Certifying the spin gap of a C₁₂H₁₀ anion with two squares in the Hubbard model

The neutral parent is C₁₂H₁₀, with the SMILES C=CC(=C)C1=CC=C1C1=CC=C1. Its 12 carbons, numbered in that order, have one π orbital each, and the 13 bonds are 1–2–3–4, 5–6–…–12, 3–5, 5–8 and 9–12. The Hamiltonian is H = −t Σ hᵢⱼ + U Σ nᵢ↑nᵢ↓, where hᵢⱼ = Σσ (c†ᵢσ cⱼσ + h.c.) hops along a bond. Here t = 1 and U = 6, so energies are in units of t.

For 13 π electrons in this finite lattice model, E(S) is the lowest energy with total spin S. Which spin lies lowest, and by how much?

Bounds are rounded outwards (lower ones down, upper ones up). Gaps and ratios come from the rounded numbers.

The Hückel levels are ±2.439, ±1.988, ±1.545, ±0.705, ±0.464 and 0 (twice), so 13 free electrons leave an open shell, with three in the two orbitals at 0. That level is spanned by |4⟩ − |5⟩ + |7⟩ and |10⟩ − |12⟩, which share no atom. The table has the first four of the six possible spins.

S | multiplets | free electrons | E(S) ≤ (Lanczos vector)
1/2 | 339,768 | −14.28 | −0.464
3/2 | 283,140 | −13.82 | −0.240
5/2 | 94,380 | −12.65 | 0.197
7/2 | 13,728 | −10.40 | 0.841

The trial states suggest Δ = E(3/2) − E(1/2) ≈ 0.224, but a positive lower bound on Δ needs a lower bound on E(3/2) above −0.464. We minimize ⟨H⟩ over moments for which ⟨A†B⟩ is a positive semidefinite matrix, and verify the dual solution in interval arithmetic. The sector enters as ⟨A†Z⟩ = 0 for Z = Σnᵢ − 13 and the total Sᶻ − S and S⁺, which annihilate a multiplet's top state. Moments are averaged over the symmetry (10↔12). Rung 0 draws A and B from 1, cᵢσ, nᵢ, nᵢ↑nᵢ↓, cᵢ↑cᵢ↓ and the spins Sᵢ, and each later rung adds a family, all together with adjoints, spin-rotated images and i ↔ j.

rung | added | moments | seconds | E(1/2) ≥ | E(3/2) ≥ | Δ ≥ | Δ ≤
0 | – | 758 and 758 | 1.8 | −8.282 | −7.818 | −7.354 | 8.042
1 | nᵢ↓cᵢ↑ on the 12 atoms | 1092 and 1092 | 2.4 | −2.393 | −2.127 | −1.663 | 2.153
2 | Sᶻᵢcⱼ↑ + S⁻ᵢcⱼ↓ on the 13 bonds | 2376 and 2376 | 15 | −1.458 | −1.200 | −0.736 | 1.218
3 | c†ᵢσ cⱼσ′ and cᵢσ cⱼσ′ on the 13 bonds | 4102 and 4102 | 83 | −1.376 | −1.132 | −0.668 | 1.136

No rung proves Δ > 0: the last leaves 0.892 between the bounds on E(3/2), which is 4.0 times the expected gap. The differences of each rung's two lower bounds, 0.266, 0.258 and 0.244 from rung 1 on, are only estimates. At rung 1, a rotation-invariant mixture with only ⟨S²⟩ ≥ 15/4 has 580 moments and gives E(3/2) ≥ −2.425, a loss of 0.298. Keeping Sᶻ = 3/2 but dropping the condition on S⁺ gives −2.127, with no loss at these digits.

Some uncertified moments at rung 3, beside the symmetry-averaged trial states', are:

moment | S = 1/2, optimum | S = 1/2, trial | S = 3/2, optimum | S = 3/2, trial
⟨Sᶻ₁⟩ | 0.021 | −0.023 | 0.145 | −0.007
⟨Sᶻ₂⟩ | 0.003 | 0.019 | 0.016 | 0.026
⟨Sᶻ₃⟩ | −0.005 | −0.040 | 0.010 | −0.066
⟨Sᶻ₄⟩ | 0.097 | 0.152 | 0.310 | 0.292
⟨Sᶻ₅⟩ | 0.033 | 0.023 | 0.108 | 0.151
⟨Sᶻ₆⟩ | 0.053 | 0.090 | 0.126 | 0.241
⟨Sᶻ₇⟩ | 0.037 | −0.033 | 0.151 | 0.278
⟨Sᶻ₈⟩ | 0.033 | 0.122 | 0.080 | 0.093
⟨h₁₂⟩ | 1.026 | 1.071 | 0.927 | 1.045
⟨h₂₃⟩ | 0.753 | 0.611 | 0.847 | 0.599
⟨h₃₄⟩ | 0.876 | 0.923 | 0.731 | 0.807
⟨h₃₅⟩ | 0.819 | 0.820 | 0.810 | 0.796
⟨h₅₆⟩ | 0.756 | 0.487 | 0.749 | 0.693
⟨h₅₈⟩ | 0.666 | 0.888 | 0.667 | 0.615
⟨h₆₇⟩ | 0.822 | 0.957 | 0.766 | 0.602
⟨h₇₈⟩ | 0.747 | 0.434 | 0.739 | 0.667
electrons per orbital at −0.705 | 1.556 | 1.575 | 1.486 | 1.536
electrons per orbital at −0.464 | 1.538 | 1.426 | 1.484 | 1.554
electrons per orbital at 0.000 | 1.107 | 1.206 | 1.046 | 1.015
electrons per orbital at 0.464 | 0.727 | 0.793 | 0.816 | 0.988
electrons per orbital at 0.705 | 0.570 | 0.578 | 0.700 | 0.600

For other values of U the first rungs give these lower bounds on Δ.

U | E(1/2) ≤ | E(3/2) ≤ | difference | rung 1 | rung 2
1 | −11.054 | −10.732 | 0.322 | 0.056 | 0.198
2 | −8.275 | −8.028 | 0.247 | −0.484 | −0.102
4 | −3.862 | −3.643 | 0.219 | −1.271 | −0.532
8 | 2.411 | 2.612 | 0.201 | −1.869 | −0.833
16 | 11.972 | 12.059 | 0.087 | −2.130 | −0.953